The order of the levels of a Klapisch-type model potential

In the continuum in three dimensions, H = −½∇² + V(r) in atomic units, with V(r) = −(1 + 10e^(−4r) + 2r e^(−2r))/r. A level's label starts with its number of radial nodes plus ℓ + 1. In what order do the lowest levels come, and how short a proof does each step have?

Bounds are rounded outwards (lower ones down, upper ones up), and each staircase's heights away from the curve that it bounds, sometimes with an extra margin. Gaps between levels come from the printed numbers.

At a fixed energy ε, w = √r times the radial function obeys w″ = Qw in the variable ln r, with Q = (ℓ + ½)² + 2r²(V − ε). By Sturm's theorem its zeros count the sector's levels below ε, and raising Q can only remove zeros. So a staircase above Q can prove that one level is below ε, and a staircase below Q that the next is above. The table lists consecutive levels from a validated integration, with the running number of states, not counting spin. It then gives the gap to the next level, between the middles of their intervals and relative to the lower one's binding energy, a separating ε, and the fewest steps found for the two staircases, with at most 60 each and round radii.

level | E between | states | gap | ε | steps
1s | −31.05 and −31.04 | 1 | 97% | −5 | 5 + 5
2s | −0.8119 and −0.8118 | 2 | 79% | −0.27 | 7 + 4
2p | −0.1705 and −0.1704 | 5 | 16% | −0.16 | 30 + 31
3s | −0.1431 and −0.1430 | 6 | 52% | −0.09 | 9 + 7
3p | −0.06871 and −0.06870 | 9 | 12% | −0.065 | 50 + 51
4s | −0.06037 and −0.06036 | 10 | 7.7% | – | none found
3d | −0.05570 and −0.05569 | 15 | 34% | −0.05 | 10 + 8
4p | −0.03665 and −0.03664 | 18 | 9.4% | – | none found
5s | −0.03321 and −0.03320 | 19 | – | – | –

Three of these pairs of staircases are written out below. On a step of height ±k², let a be k times its length in ln r. Then y = w′/w becomes k(y + k tanh a)/(k + y tanh a) for +k², and k(y − k tan a)/(k + y tan a) for −k². A finite first step starts w at y = k, and the last step adds a zero if it's entered with y < −k. A wall is an infinitely high step, which starts w at zero or ends the count. Each row gives the radius where a step ends, its height (proved in interval arithmetic), a, the new y and the zeros so far. The proof itself uses unrounded a and y.

For 2s < −0.27, Q = 0.25 − 2r + 0.54r² − 4r²e^(−2r) − 20r e^(−4r), and a staircase above Q must give at least two zeros:
r | height | a | y | zeros
0.035 | 0.26 | – | 0.5099 | 0
0.081 | −0.43 | 0.5502 | 0.07288 | 0
0.185 | −1.1 | 0.8662 | −1.073 | 0
1.85 | −1.96 | 3.224 | −1.268 | 1
2.95 | −1.04 | 0.4759 | −4.994 | 1
5.7 | 6.4 | 1.666 | 3.149 | 2
∞ | wall | – | – | 2

For 2p > −0.27, Q = 2.25 − 2r + 0.54r² − 4r²e^(−2r) − 20r e^(−4r), and a staircase below Q must give no zeros:
r | height | a | y | zeros
0.125 | 0.443 | – | 0.6656 | 0
0.92 | −0.367 | 1.209 | −0.2398 | 0
4.9 | −0.135 | 0.6146 | −0.9250 | 0
∞ | 5.41 | – | k ≈ 2.326 | 0

For 3s < −0.09, Q = 0.25 − 2r + 0.18r² − 4r²e^(−2r) − 20r e^(−4r), and a staircase above Q must give at least three zeros:
r | height | a | y | zeros
0.0265 | 0.26 | – | 0.5099 | 0
0.057 | −0.28 | 0.4053 | 0.2001 | 0
0.1 | −0.78 | 0.4964 | −0.2479 | 0
0.35 | −1.32 | 1.439 | 14.15 | 1
3.6 | −2.39 | 3.603 | 2.409 | 2
7.4 | −4.65 | 1.554 | −1.865 | 2
10 | −1.74 | 0.3972 | −5.941 | 2
16.5 | 16.26 | 2.019 | 4.850 | 3
∞ | wall | – | – | 3

For 3p > −0.09, Q = 2.25 − 2r + 0.18r² − 4r²e^(−2r) − 20r e^(−4r), and a staircase below Q must give at most one zero:
r | height | a | y | zeros
0.13 | 0.39 | – | 0.6245 | 0
0.92 | −0.44 | 1.298 | −0.4001 | 0
1.4 | −0.78 | 0.3708 | −0.9024 | 0
2.15 | −1.48 | 0.5219 | −2.794 | 0
9.6 | −3.31 | 2.722 | −1.177 | 1
13 | −0.37 | 0.1844 | −2.020 | 1
∞ | 6.66 | – | k ≈ 2.581 | 1

For 3d < −0.05, Q = 6.25 − 2r + 0.1r² − 4r²e^(−2r) − 20r e^(−4r), and a staircase above Q must give at least one zero:
r | height | a | y | zeros
2.45 | 6.26 | – | 2.502 | 0
3.9 | 1.77 | 0.6185 | 1.590 | 0
5.1 | −0.05 | 0.05999 | 1.105 | 0
6.3 | −1.35 | 0.2455 | 0.6569 | 0
7.5 | −2.38 | 0.2690 | 0.2073 | 0
12.5 | −3.12 | 0.9023 | −1.767 | 0
15 | −1.24 | 0.2030 | −2.964 | 0
18.5 | 3.48 | 0.3912 | −5.557 | 0
26.5 | 23.48 | 1.741 | 12.75 | 1
∞ | wall | – | – | 1

For 4p > −0.05, Q = 2.25 − 2r + 0.1r² − 4r²e^(−2r) − 20r e^(−4r), and a staircase below Q must give at most two zeros:
r | height | a | y | zeros
0.13 | 0.39 | – | 0.6245 | 0
0.77 | −0.45 | 1.193 | −0.3188 | 0
1.25 | −0.78 | 0.4279 | −0.8638 | 0
2.05 | −1.72 | 0.6488 | −3.713 | 0
5.5 | −5.73 | 2.362 | −0.5326 | 1
17 | −7.76 | 3.144 | −0.5382 | 2
21.5 | −2.86 | 0.3971 | −1.440 | 2
∞ | 5.47 | – | k ≈ 2.339 | 2